Quantum free energy of a well with threefold symmetry at T = 1/2

With ħ and Boltzmann's constant 1, H = (p_x² + p_y²)/2 + V on the whole plane, and V = (1/2)(x² − y² + (1/2)x)² + (1/2)(2xy − (1/2)y)² + (1/2)(x² + y²)². Bound F = −T ln Z, where Z = tr e^(−H/T).

Bounds are rounded outwards (lower ones down, upper ones up), and the gaps between them come from the printed numbers, unless stated otherwise.

Expanded, V = x⁴ + 2x²y² + y⁴ + (1/2)x³ − (3/2)xy² + (1/8)x² + (1/8)y².

Take a Gaussian state centred at 0 with covariances [1/4, 0; 0, 1/4] in position and [11/10, 0; 0, 11/10] in momentum. By Wick, ⟨x⁴⟩ = 3/16, ⟨x²y²⟩ = 1/16, ⟨y⁴⟩ = 3/16, ⟨x³⟩ = 0, ⟨xy²⟩ = 0, ⟨x²⟩ = 1/4 and ⟨y²⟩ = 1/4, so ⟨H⟩ = 11/10 + 3/16 + 1/8 + 3/16 + 1/32 + 1/32 = 133/80. The covariances' product has eigenvalues (n + ½)² = 11/40, 11/40, and those Bose occupations give the entropy S = Σ[(n + 1)ln(n + 1) − n ln n] ≈ 0.2306. Any state has ⟨H⟩ − TS ≥ F (Gibbs–Bogoliubov), so F ≤ 1.5472.

Oscillator states |n,m⟩ of frequencies 2 and 2 have ⟨H⟩ = (3/8)n² + (1/2)nm + (3/8)m² + (27/16)n + (27/16)m + 25/16, whose lowest values are 1.563, 3.625, 3.625, 6.188, 6.438, 6.438. By Peierls's inequality their Boltzmann factors sum to at most Z, so all those with n, m ≤ 17 together give F ≤ 1.5465.

From below, V = (4/5)x² + (4/5)y² − 8/25 + P with P = (1/2)(x² − y² + (1/2)x)² + (1/2)(2xy − (1/2)y)² + (1/2)(x² + y² − 4/5)² ≥ 0. Dropping P lowers every level, and leaves a harmonic well with floor −8/25 and ω² = 8/5, 8/5. The floor plus Σ T ln(2 sinh(ω/2T)), about −0.3200 + 0.5909 + 0.5909, gives F ≥ 0.8618.

Golden–Thompson, tr e^(A+B) ≤ tr e^A e^B, puts F above its classical value: Z ≤ (T/2π) ∫e^(−V/T). The first factor is 0.07958, and interval arithmetic puts the integral at most 1.8704, so F ≥ 0.9524.

Jensen's inequality for paths about their centroid (Feynman–Hibbs) smears V with variance 1/(12T) = 1/6 into x⁴ + 2x²y² + y⁴ + (1/2)x³ − (3/2)xy² + (35/24)x² + (35/24)y² + 19/72. The same formula then bounds Z from below, with an integral of at least 0.49275, so F ≤ 1.6194.

Another split, picked for its gap in a larger basis, is V = (7/2)x² + (7/2)y² − 49/8 + P with P = (1/2)(x² − y² + (1/2)x)² + (1/2)(2xy − (1/2)y)² + (1/2)(x² + y² − 7/2)². Now keep P, and let Π project on the harmonic well's states of few quanta. The levels of ΠHΠ bound F from above. Replacing P by the smaller PΠ(ΠPΠ)⁻¹ΠP (Bazley–Fox) bounds it from below, and changes only finitely many harmonic levels, so the rest sum exactly. Gaps are relative to the estimated mean energy above V's minimum, Δ ≈ 1.61.
quanta | states | F ≥ | F ≤ | gap/Δ | time
1 | 3 | 0.838 | 1.636 | 50% | <0.01 s
2 | 6 | 1.470 | 1.530 | 3.7% | <0.01 s
4 | 15 | 1.5071 | 1.5100 | 0.18% | <0.01 s
6 | 28 | 1.50810 | 1.50859 | 0.030% | <0.01 s
8 | 45 | 1.508267 | 1.508302 | 0.0022% | 0.01 s
12 | 91 | 1.5082789 | 1.5082800 | 6.8×10⁻⁵% | 0.03 s
With 28 states the first levels lie in [1.5292, 1.5297], [3.453, 3.456], [3.453, 3.456], [5.743, 5.752], [5.743, 5.752], [5.96, 5.98]. With the first split, 45 states would leave an unrounded gap of 0.31% of Δ. That split's harmonic bound beats the first row's lower bound.

These are the bounds on F over a range of temperatures, with each simple method's parameters chosen anew.
T | harmonic: F ≥ | classical: F ≥ | 91 states | Gaussian: F ≤ | Peierls: F ≤ | Hibbs: F ≤
1 | 0.357 | 0.849 | [1.238, 1.239] | 1.308 | 1.302 | 1.266
1/2 | 0.861 | 0.952 | [1.508, 1.509] | 1.548 | 1.547 | 1.620
1/4 | 0.939 | 0.741 | [1.529, 1.530] | 1.563 | 1.563 | 2.109
1/8 | 0.944 | 0.504 | [1.529, 1.530] | 1.563 | 1.563 | 4.542